Certified correlations of a spin-(½, 1, ½) Heisenberg strip with three sites, one triangle and one square per cell

Each cell n ∈ ℤ has spins aₙ, bₙ and cₙ of lengths ½, 1 and ½ (ħ = 1), and

H = Σₙ [aₙ·bₙ + 1.5 (aₙ·cₙ + cₙ·aₙ₊₁) + aₙ·aₙ₊₁ + bₙ·bₙ₊₁].

Bound the mean of O = bₙ·bₙ₊₁, averaged over n, in every ground state, and then other correlations.

Bounds, including those on probabilities, are rounded outwards (lower ones down, upper ones up). Widths and probabilities come from the printed bounds.

The spectrum of O runs from −2 to 1. A matrix-product state of bond dimension χ = 48 has energy at most U = −2.7415 per cell. A ground state of H is a trial state for H + tΣₙO, so if that operator's energy is at least L(t), then t⟨O⟩ ≥ L(t) − U.

For t = 2, that operator is the sum of the translates of

K = 0.7 a₂·b₂ + 0.3 a₃·b₃ + 1.5 a₂·c₂ + 1.5 c₂·a₃ + a₂·a₃ + 1.5 b₁·b₂ + 1.5 b₂·b₃.

The cluster also holds c₁, which this operator leaves free but the sectors count. The lowest sectors of K begin at −5.911 for total spin 0, −5.923 for 1 and −5.923 for 2. So ⟨O⟩ ≥ (−5.923 + 2.7415)/2 ≥ −1.591.

For t = −1, take

K = a₂·b₂ + 0.65 a₁·c₁ + 0.85 a₂·c₂ + 1.5 c₁·a₂ + a₁·a₂.

The cluster also holds b₁, which this operator leaves free but the sectors count. The lowest sectors of K begin at −1.74401 for total spin 1, −1.74401 for 2 and −1.74401 for 3. So ⟨O⟩ ≤ (−1.745 + 2.7415)/(−1) ≤ −0.996.

Averaged over translations, any state's density matrix on the consecutive sites a₁, b₁, c₁, a₂, b₂, c₂, a₃, b₃, c₃ (written a₁…c₃) has equal marginals on its first and last six spins. Minimizing the energy over all such matrices, at round values of t picked with hindsight from the optimization below, gives:

t | L(t) | ⟨O⟩
−2 | −2.589 | ≤ −0.076
−1 | −1.696 | ≤ −1.045
−0.5 | −2.162 | ≤ −1.159
5 | −10.248 | ≥ −1.502
10 | −17.731 | ≥ −1.499
20 | −32.720 | ≥ −1.499

With t optimized for each side, and shown rounded, the interval closes as follows. Each row rests on separate certificates, which are not printed. At infinite t, H drops out, which leaves a bound on O alone, such as an end of its spectrum. Widths are fractions of the operator's spectral range.

best cluster tried of each length, by L(0) | L(0) | best t (lower, upper) | ⟨O⟩ | width | time
a₁…b₂ | −3.357 | ∞, −0.95 | −2 to −0.929 | 36% | 0.07 s
a₁…c₂ | −3.357 | ∞, −0.9398 | −2 to −1.091 | 30% | 0.1 s
b₁…b₃ | −2.940 | ∞, −0.837 | −1.501 to −1.153 | 12% | 0.2 s
b₁…c₃ | −2.881 | 20, −0.757 | −1.500 to −1.186 | 10% | 0.3 s
a₁…c₃ | −2.861 | 13, −0.737 | −1.499 to −1.207 | 9.7% | 0.8 s

Without any U, a₁…c₃ allows −1.501 to 1; with U = −1.94 (χ = 1), −1.501 to −0.296; with U = −2.361 (χ = 2), −1.501 to −0.743; with U = −2.68 (χ = 4), −1.501 to −1.126; with U = −2.714 (χ = 8), −1.500 to −1.170.

The same method bounds other means. The last two columns, from the density matrix that gives L(0) and from the trial state, are uncertified.

operator | spectral range | proved on a₁…c₃ | width | at L(0) | trial state
aₙ·bₙ | 1.5 | −0.716 to −0.038 | 45% | −0.373 | −0.395
aₙ·cₙ | 1 | −0.741 to 0.174 | 92% | −0.224 | −0.347
cₙ·aₙ₊₁ | 1 | −0.741 to 0.153 | 89% | −0.503 | −0.345
aₙ·aₙ₊₁ | 1 | −0.294 to 0.216 | 51% | 0.027 | 0.010
bₙ·bₙ₊₁ | 3 | −1.499 to −1.207 | 9.7% | −1.424 | −1.319
bₙ·cₙ | 1.5 | −0.526 to 0.415 | 63% | −0.110 | 0.024
bₙ·aₙ₊₁ | 1.5 | −0.031 to 0.446 | 32% | 0.243 | 0.243
cₙ·bₙ₊₁ | 1.5 | −0.487 to 0.441 | 62% | 0.132 | 0.023
cₙ·cₙ₊₁ | 1 | −0.244 to 0.25 | 49% | 0.136 | 0.138

These averages over n have consequences. The spins aₙ and bₙ add up to ½ with mean probability 35.8 to 81.1%. The spins bₙ and bₙ₊₁ are entangled for at least some n, as −1.207 < −1, the limit for separable states. The signs of ⟨aₙ·cₙ⟩, ⟨cₙ·aₙ₊₁⟩, ⟨aₙ·aₙ₊₁⟩, ⟨bₙ·cₙ⟩, ⟨bₙ·aₙ₊₁⟩, ⟨cₙ·bₙ₊₁⟩ and ⟨cₙ·cₙ₊₁⟩ stay open.